Cutting an acyclic C₁₄H₁₆ dication into fragments: lower bounds in the Hubbard model

The neutral parent is C₁₄H₁₆, with the SMILES C=CC(=C)C=CC=CC=C(C=C)C=C. Its 14 carbons, numbered in that order, have one π orbital each, and the 13 bonds are 1–2–3–4, 5–6–…–12, 13–14, 3–5 and 10–13. The Hamiltonian is H = −Σ tᵢⱼhᵢⱼ + U Σ nᵢ↑nᵢ↓, where hᵢⱼ = Σσ (c†ᵢσ cⱼσ + h.c.) hops along a bond. The hopping tᵢⱼ is 0.9 on 2–3, 3–5, 6–7, 8–9, 10–11 and 10–13, and 1.1 on the other bonds, with U = 4.

We bound E₀, the lowest energy of this finite lattice model with 12 π electrons, using interacting pieces of at most five atoms.

Bounds are rounded outwards (lower ones down, upper ones up, after a tiny safety margin that can shift even round values). Gaps and percentages come from the printed numbers.

From above, the best determinant found, which breaks spin symmetry with |n↑ − n↓| up to 0.80, gives −7.912 and a matrix-product state of bond dimension 200 gives E₀ ≤ −10.052, with a hopping energy of −14.0. For a lower bound, put xᵢ = nᵢ − 1 and qᵢ = xᵢ²/2. Since Σxᵢ = −2, the on-site terms equal 4Σqᵢ − 4, and any multiple μ(Σxᵢ + 2) can be subtracted. If H is cut into pieces, E₀ is at least the sum of their lowest eigenvalues, each taken over all electron numbers N and spins S (Anderson's bound).

Start with the bonds. Each term is shared equally among those of the 13 pieces that contain it. Here μ = −2.4, which leaves a constant of 0.8. Like pieces share a row.

piece | how many | N, S | energy ≥
−1.1h₁₂ + 4q₁ + 2q₂ + 2.4x₁ + 1.2x₂ | 3 | 1, 1/2 | −1.405
−0.9h₂₃ + 2q₂ + (4/3)q₃ + 1.2x₂ + 0.8x₃ | 4 | 2, 0 | −1.167
−1.1h₃₄ + (4/3)q₃ + 4q₄ + 0.8x₃ + 2.4x₄ | 1 | 2, 0 | −1.406
−1.1h₅₆ + 2(q₅ + q₆) + 1.2(x₅ + x₆) | 2 | 2, 0 | −1.417
−0.9h₆₇ + 2(q₆ + q₇) + 1.2(x₆ + x₇) | 2 | 1, 1/2 | −1.101
−1.1h₉,₁₀ + 2q₉ + (4/3)q₁₀ + 1.2x₉ + 0.8x₁₀ | 1 | 2, 0 | −1.536

So E₀ ≥ 0.8 − 3×1.405 − 4×1.167 − 1.406 − 2×1.417 − 2×1.101 − 1.536 = −16.061. The pieces' ground states disagree: ⟨q₆⟩ is 0.147 in {5, 6} but 0.250 in {6, 7} (the symmetry-averaged trial state has 0.158). Moving a little of a term to the piece where it contributes the higher energy raises the sum.

The next table tunes the shares, then adds a free-electron piece that spans the whole graph (its minimum is −Σ|one-electron levels|), and then lets overlapping pieces trade terms Sᵢ·Sⱼ, xᵢxⱼ and longer hops that cancel in the sum. Each entry has its own tuned μ. A piece that lies inside a larger one is dropped.

pieces | how many | atoms in each | equal | tuned | free piece | trades | gap/hopping energy | seconds
bonds | 13 | 2 | −15.857 | −15.672 | −13.336 | −13.336 | 23% | 0.6
stars (an atom and its neighbours) | 10 | 3–4 | −12.117 | −11.332 | −11.332 | −11.196 | 8.2% | 1.2
connected triples | 14 | 3 | −12.922 | −11.772 | −11.721 | −11.441 | 9.9% | 1.5
connected sets of four | 16 | 4 | −12.196 | −10.902 | −10.902 | −10.745 | 5.0% | 3.1
bonds with all their neighbours | 9 | 4–5 | −11.938 | −10.709 | −10.709 | −10.526 | 3.4% | 4.7

For the bonds with all their neighbours, the three steps remove 65%, 0% and 10% of the equal shares' gap.

Here is a whole certificate on the bonds with all their neighbours, with the shares from the column “tuned” rounded. Here μ = −1.26, which leaves a constant of −1.48. One piece is left with no terms. Copies are images under the symmetry (11↔13, 12↔14). A piece's slack is its mean in the symmetry-averaged trial state less its bound.

piece | copies | N, S | energy ≥ | slack
−1.1h₁₂ − 0.69h₂₃ − 0.6h₃₄ − 0.34h₃₅ + 4q₁ + 3.78q₂ + 2.18q₃ + 2.21q₄ + 0.56q₅ + 1.26x₁ + 1.28x₂ + 0.65x₃ + 0.7x₄ + 0.05x₅ | 1 | 5, 1/2 | −1.847 | 0.053
−0.21h₂₃ − 0.5h₃₄ − 0.55h₃₅ − 0.32h₅₆ + 0.22q₂ + 1.81q₃ + 1.79q₄ + 1.85q₅ + 0.54q₆ − 0.02x₂ + 0.61x₃ + 0.56x₄ + 0.62x₅ + 0.22x₆ | 1 | 4, 0 | −1.066 | 0.083
−0.01(h₃₅ + h₅₆ + h₆₇) + 0.01(q₃ + q₇) + 0.05(q₅ + q₆) + 0.02x₅ + 0.01x₆ | 1 | 4, 0 | −0.026 | 0.010
−0.77h₅₆ − 0.89h₆₇ − 0.53h₇₈ + 1.54q₅ + 3.41q₆ + 3.03q₇ + 0.87q₈ + 0.57x₅ + 1.03x₆ + 0.95x₇ + 0.31x₈ | 1 | 4, 0 | −1.604 | 0.157
0.01q₈ | 1 | 1, 1/2 | −0.001 | 0.003
−0.57h₇₈ − 0.9h₈₉ − 0.46h₉,₁₀ + 0.96q₇ + 3.12q₈ + 2.9q₉ + 0.52q₁₀ + 0.31x₇ + 0.95x₈ + 0.94x₉ + 0.2x₁₀ | 1 | 3, 1/2 | −1.430 | 0.171
−0.32h₉,₁₀ − 0.73h₁₀,₁₁ − 0.17h₁₀,₁₃ − 1.1h₁₁,₁₂ + 0.55q₉ + 1.74q₁₀ + 3.76q₁₁ + 4q₁₂ + 0.24q₁₃ + 0.16x₉ + 0.53x₁₀ + 1.27x₁₁ + 1.26x₁₂ − 0.01x₁₃ | 2 | 5, 1/2 | −1.635 | 0.097

So E₀ ≥ −1.48 − 1.847 − 1.066 − 0.026 − 1.604 − 0.001 − 1.430 − 2×1.635 = −10.724. The slacks of all copies add up to 0.671, which is this certificate's gap up to rounding, and 29% of that lies in the piece on {9, 10, 11, 12, 13} and its image. The best entry in the table of all the cuts gives −10.526 ≤ E₀ ≤ −10.052.